The hyperfine ground state of a colour centre with 9 nuclei

A spin 3/2, S₁, has H = Σ A S₁·I (model values, MHz) with 1 × ²⁹Si (I = 1/2, A = 30), 6 × ¹³C (I = 1/2, A = 4), 1 × ¹³C (I = 1/2, A = −8) and 1 × ¹³C (I = 1/2, A = −24). Bound the lowest energy E₀.

Bounds are rounded outwards (lower ones down, upper ones up), term by term in the sums for δ. Errors come from the printed bounds.

E₀ is at least the sum of the minima of H's parts, and for spins a ≤ b a dot product lies between −a(b+1) and ab. Nucleus by nucleus, E₀ ≥ −30×(1/2)×(3/2 + 1) − 6×4×(1/2)×(3/2 + 1) − 8×(3/2)×(1/2) − 24×(3/2)×(1/2) = −91.5.

Call the groups' total spins S₂ to S₅. A star of bonds has no sign problem, so by Perron–Frobenius the ground state has each at its largest size, K = 1/2 for S₂, 6×1/2 = 3 for S₃, 1/2 for S₄ and 1/2 for S₅. Lieb–Mattis gives its total spin, S = |1/2 + 3 − 1/2 − 1/2 − 3/2| = 1. The collinear state gives E₀ ≤ −(3/2)×(30×1/2 + 4×3 + 8×1/2 + 24×1/2) = −64.5, and group by group E₀ ≥ −30×(1/2)×(3/2 + 1) − 4×(3/2)×(3 + 1) − 8×(3/2)×(1/2) − 24×(3/2)×(1/2) = −85.5.

Slice the couplings into nested layers, each with one coupling to a sum of spins S(…):
  26 S₁·S₂ ≥ −26×(1/2)×(3/2 + 1) = −32.5
  4 S₁·S(2,3) ≥ −4×(3/2)×(7/2 + 1) = −27
  −8 S₁·S₄ ≥ −8×(3/2)×(1/2) = −6
  −24 S₁·S₅ ≥ −24×(3/2)×(1/2) = −18
So E₀ ≥ −83.5.

The negative couplings give at least −24, and the positive ones can be treated another way. Split S₁ into 3 spins 1/2, and minimize each alone. For spin 1/2 and A > 0 the ground state has every group up and the central spin down, mixed with single flip-flops. Its energy is −ΣAK/2 − δ, where the secular equation reads δ = Σ A²K/(2ΣAK + 2δ − A). Here 2ΣAK = 54 and A²K = 30²×1/2 = 450, 4²×3 = 48. The right side falls with δ, so upper and lower bounds alternate, starting from half the largest A:
  δ ≤ 15 gives δ ≥ 450/54 + 48/80 ≥ 8.333 + 0.6 = 8.933
  δ ≥ 8.933 gives δ ≤ 450/41.866 + 48/67.866 ≤ 10.75 + 0.71 = 11.46
  δ ≤ 11.46 gives δ ≥ 450/46.92 + 48/72.92 ≥ 9.59 + 0.658 = 10.248
  δ ≥ 10.248 gives δ ≤ 450/44.496 + 48/70.496 ≤ 10.114 + 0.681 = 10.795
So E₀ ≥ −24 − 3×(54/4 + 10.795) = −96.885. That does not improve on the layers.

From above, couple spins of sizes a and b to c (a ⊗ b → c), step by step. In a coupled state Sᵢ acts as gᵢS(X) (projection theorem), with g = 1 at first. Joining X to Y adds the energy G times the product S(X)·S(Y), where G = Σ A gᵢgⱼ over the bonds between them:
  Align S(1,5) to 2: g = 1/4 for spin 1/2 and 3/4 for spin 3/2, inner bonds −24×0.75 = −18.
  S(1,5) with S₂, 2 ⊗ 1/2 → 3/2: product (3.75 − 6 − 0.75)/2 = −1.5, G = 30×(3/4) = 22.5, energy −33.75; g scales by (6 − 1.5)/3.75 = 6/5 and −1/5.
  S(1,2,5) with S₄, 3/2 ⊗ 1/2 → 2: product (6 − 3.75 − 0.75)/2 = 0.75, G = −8×(9/10) = −7.2, energy −5.4; g scales by (3.75 + 0.75)/6 = 3/4 and 1/4.
  S(1,2,4,5) with S₃, 2 ⊗ 3 → 1: product (2 − 6 − 12)/2 = −8, G = 4×(27/40) = 2.7, energy −21.6.
So E₀ ≤ −18 − 33.75 − 5.4 − 21.6 = −78.75, with S = 1.

Diagonalizing 31 states certifies −80.374 ≤ E₀ ≤ −80.373 MHz. Measured from the upper end, and relative to the 15.873 that it gains below the collinear state, the errors are 70% for nuclei, 32% for groups, 20% for layers, 104% for δ and 10% for the coupled state. At total Sᶻ = 1, ⟨Sᶻ⟩ ≈ −0.687 for S₁, 0.186 for S₂, 1.997 for S₃, −0.249 for S₄ and −0.247 for S₅.